Sturmian bounds for He₄H₂⁹⁺ as a piece of the simple cubic lattice

Nuclei 1–6, of charges 2, 1, 2, 2, 1, 2, are fixed at (0,0,0), (0,1,0), (1,1,0), (1,1,1), (2,1,1) and (2,2,1), in units of 1.2. An electron in ℝ³, at distances r₁, …, r₆ from them, has H = −½Δ − 2/r₁ − 1/r₂ − 2/r₃ − 2/r₄ − 1/r₅ − 2/r₆ in atomic units. We enclose its ground energy E.

Bounds are rounded outwards (lower ones down, upper ones up), and the ratios Mv/v up for E's lower bound and down for its upper one. Gaps and percentages of −E come from the printed bounds.

The point group Ci makes the sites within {1,6}, {2,5} and {3,4} equivalent. The table gives the distances Rᵢⱼ, the potential of the other charges Zⱼ, and ⟨H⟩ (rounded up) in each nucleus's own 1s orbital. Distances, overlaps and matrices are shown rounded, but used unrounded.
site | to 1 | to 2 | to 3 | to 4 | to 5 | to 6 | Σ Zⱼ/Rᵢⱼ | 1s energy
1 | 0 | 1.2 | 1.70 | 2.08 | 2.94 | 3.6 | 3.87 | −5.83
2 | 1.2 | 0 | 1.2 | 1.70 | 2.68 | 2.94 | 5.56 | −5.27
3 | 1.70 | 1.2 | 0 | 1.2 | 1.70 | 2.08 | 5.23 | −7.15
Site 3 gives E ≤ −7.15, and merging all 10 units of charge gives E ≥ −50.

In the inner product of −½Δ + k²/2, k/rᵢ = Σₙ Pᵢₙ/n, where Pᵢₙ projects on the n² Sturmians of shell n about site i (hydrogen orbitals, all with exponent k). So H ≥ −k²/2 exactly when K = Σ ZᵢPᵢₙ/n is at most k (Birman–Schwinger). Past shell N, replacing 1/n by 1/(N+1) raises K and gives a lower bound on E, while replacing it by 0 gives an upper bound. As Σₙ Pᵢₙ = 1, either leaves a finite matrix.

For N = 1, K ≤ 5 + ½Σ ZᵢPᵢ₁, and that sum's nonzero eigenvalues are those of Mᵢⱼ = S(Rᵢⱼ)Zⱼ, with the overlap S(R) = (1+kR)e^(−kR). For a positive v, the top one lies between the least and greatest (Mv)ᵢ/vᵢ (Collatz–Wielandt). At k = 6.1, S(1.2) = 0.0055 and the rest are under 0.0005. With v = 1 the greatest ratio is 2.018. So K ≤ 5 + 2.018/2 ≤ 6.1, and E ≥ −18.605.
For the upper bound, K ≥ Σ ZᵢPᵢ₁. At k = 2.55, S(1.2) = 0.190, S(1.70) = 0.070, S(2.08) = 0.031, S(2.68) = 0.0084, S(2.94) = 0.0047 and S(3.6) = 0.0010. Here are M, with its columns summed over equivalent sites, and a v:
M | 1,6 | 2,5 | 3,4 | v | Mv/v
1 | 2.002 | 0.195 | 0.204 | 2 | 2.706
2 | 0.390 | 1.008 | 0.521 | 2 | 2.701
3 | 0.204 | 0.261 | 2.381 | 5 | 2.566
So K reaches 2.566 ≥ 2.55, and E ≤ −3.25125.

More shells, with k tuned, give these bounds in interval arithmetic. Only functions invariant under Ci are needed, as the ground state is positive.
N | functions | tail 10/(N+1) | lower | upper | gap/(−E) | time
1 | 3 | 5 | −18.1 | −3.3 | 192% | 20 ms
2 | 15 | 10/3 | −11.1 | −4.6 | 84% | 20 ms
3 | 42 | 5/2 | −8.80 | −5.90 | 38% | 30 ms
4 | 90 | 2 | −8.11 | −6.77 | 17% | 40 ms
6 | 273 | 10/7 | −7.84 | −7.59 | 3.2% | 0.1 s
8 | 612 | 10/9 | −7.782 | −7.688 | 1.2% | 0.4 s
12 | 1950 | 10/13 | −7.757 | −7.726 | 0.40% | 4.0 s
From N = 8 to 12 the gap falls like N^−2.7. The upper bound passes site 3's −7.15 by N = 6. An uncertified Ritz calculation in 330 Gaussians gives −7.745.

A cut only misprices the weight beyond it. Here, uncertified, are the N = 12 trial state's weights ⟨Pᵢₙ⟩ in percent, the Gaussians' ⟨1/rᵢ⟩ = −∂E/∂Zᵢ, and the same derivative of the N = 2 lower bound.
site | n=1 | 2 | 3 | 4 | 5 | 6 | 7 | n>7 | ⟨1/rᵢ⟩ | at N=2
1 | 1.0 | 3.4 | 11.8 | 26.0 | 29.7 | 15.8 | 5.0 | 7.3 | 0.572 | 1.54
2 | 2.8 | 12.4 | 28.4 | 30.9 | 15.2 | 4.5 | 1.7 | 4.1 | 0.756 | 1.50
3 | 35.1 | 29.5 | 21.1 | 9.5 | 2.1 | 0.9 | 0.5 | 1.3 | 1.50 | 2.96
So ⟨−½Δ⟩ ≈ −7.745 + 4×0.572 + 2×0.756 + 4×1.50 ≈ 2.1. Cutting only some sites from 8 shells to 2 drops the lower bound from −7.782 to −9.317 for {1,6} (20% of −E), −8.184 for {2,5} (5.2%) and −8.064 for {3,4} (3.7%).